Building the Kantorovich potential of three electrons on 7 sites of a honeycomb lattice

A finite lattice model has three electrons, at most one per site. Along two unit vectors at 60°, the sites are A (1,0), B (1,1), C (2,1), D (0,2), E (2,2), F (0,3), G (1,3):

  A
   B C
  D   E
   F G

The Coulomb pair energy 60/r is rounded to w = 60, 35, 30, 23, 20 at squared distances r² = 1, 3, 4, 7, 9. The mean occupations are ρ = A 0.5, B 0.9, C 0.4, D 0.4, E 0.3, F 0.3, G 0.2. A plan is a mixture of configurations (lists of occupied sites) with these means, and V is the least mean repulsion of any plan. No quantum state with these occupations has less.

The pair energies are
   B  C  D  E  F  G
A 60 35 35 23 23 20
B    60 60 35 35 30
C       35 60 30 35
D          30 60 35
E             35 60
F                60

Given any potential u on the sites, call a configuration's repulsion minus its sum of u its net energy. If c is the lowest of the 35 net energies, averaging gives V ≥ c + Σ u_i ρ_i. Start from the Hartree potential Σ_{j≠i} w_ij ρ_j, rounded: u = A 100, B 105, C 120, D 120, E 102, F 102, G 101. The lowest is CDG, with c = 105 − 120 − 120 − 101 = −236, so V ≥ −236 + 321.9 = 85.9.

If every lowest configuration has at most k electrons in a set S, but ρ(S) > k, raising u on S by δ gains δ(ρ(S) − k), until a fuller configuration ties. Each step scans many sets for an S with a large gain. It lists the configurations that are lowest, then one that ties with them soonest and its present net energy. A site written twice counts double, and is raised by 2δ.
1. S = B has ρ = 0.9 but gets none from CDG. BEF has 1 there, at 105 − 105 − 102 − 102 = −204, so δ = 32. Now u = (100, 137, 120, 120, 102, 102, 101), c = −236, V ≥ 114.7.
2. S = AB has ρ = 1.4 but gets at most 1 from BEF, CDG. ABG has 2 there, at 110 − 100 − 137 − 101 = −228, so δ = 8. Now u = (108, 145, 120, 120, 102, 102, 101), c = −244, V ≥ 117.9.
3. S = BCD has ρ = 1.7 but gets 1 from ABG, BEF. ACD has 2 there, at 105 − 108 − 120 − 120 = −243, so δ = 1. Now u = (108, 146, 121, 121, 102, 102, 101), c = −245, V ≥ 118.6.
4. S = ABCE has ρ = 2.1 but gets 2 from ABG, ACD, BEF. ABE has 3 there, at 118 − 108 − 146 − 102 = −238, so δ = 7. Now u = (115, 153, 128, 121, 109, 102, 101), c = −259, V ≥ 119.3.
5. S = ABDF has ρ = 2.1 but gets 2 from ABE, ABG, ACD, BEF. ABF has 3 there, at 118 − 115 − 153 − 102 = −252, so δ = 7. Now u = (122, 160, 128, 128, 109, 109, 101), c = −273, V ≥ 120.
6. S = BC has ρ = 1.3 but gets 1 from ABE, ABF, ABG, ACD, BEF. BCF has 2 there, at 125 − 160 − 128 − 109 = −272, so δ = 1. Now u = (122, 161, 129, 128, 109, 109, 101), c = −274, V ≥ 120.3.
7. S = BD has ρ = 1.3 but gets 1 from ABE, ABF, ABG, ACD, BCF, BEF. BDE has 2 there, at 125 − 161 − 128 − 109 = −273, so δ = 1. Now u = (122, 162, 129, 129, 109, 109, 101), c = −275, V ≥ 120.6.
8. S = ABBCD has ρ = 3.1 but gets at most 3 from ABE, ABF, ABG, ACD, BCF, BDE, BEF. BCD has 4 there, at 155 − 162 − 129 − 129 = −265, so δ = 10. Now u = (132, 182, 139, 139, 109, 109, 101), c = −305, V ≥ 121.6.

The lowest configurations can now be mixed into ρ, and such a plan attains the bound:
probability | configuration | repulsion | sum of u
0.2 | ABG | 60 + 20 + 30 = 110 | 415
0.2 | BCF | 60 + 35 + 30 = 125 | 430
0.2 | BDE | 60 + 35 + 30 = 125 | 430
0.1 | ABE | 60 + 23 + 35 = 118 | 423
0.1 | ABF | 60 + 23 + 35 = 118 | 423
0.1 | ACD | 35 + 35 + 35 = 105 | 410
0.1 | BCD | 60 + 60 + 35 = 155 | 460
Hence V = 0.2·110 + 0.2·125 + 0.2·125 + 0.1·118 + 0.1·118 + 0.1·105 + 0.1·155 = 121.6, which is 38.95 below the mean field, Σ_{i<j} w_ij ρ_i ρ_j = 160.55. Relative to that 38.95, the gap was 92% initially, 9.5% after step 2, 5.9% after step 4, 3.3% after step 6 and 2.6% after step 7.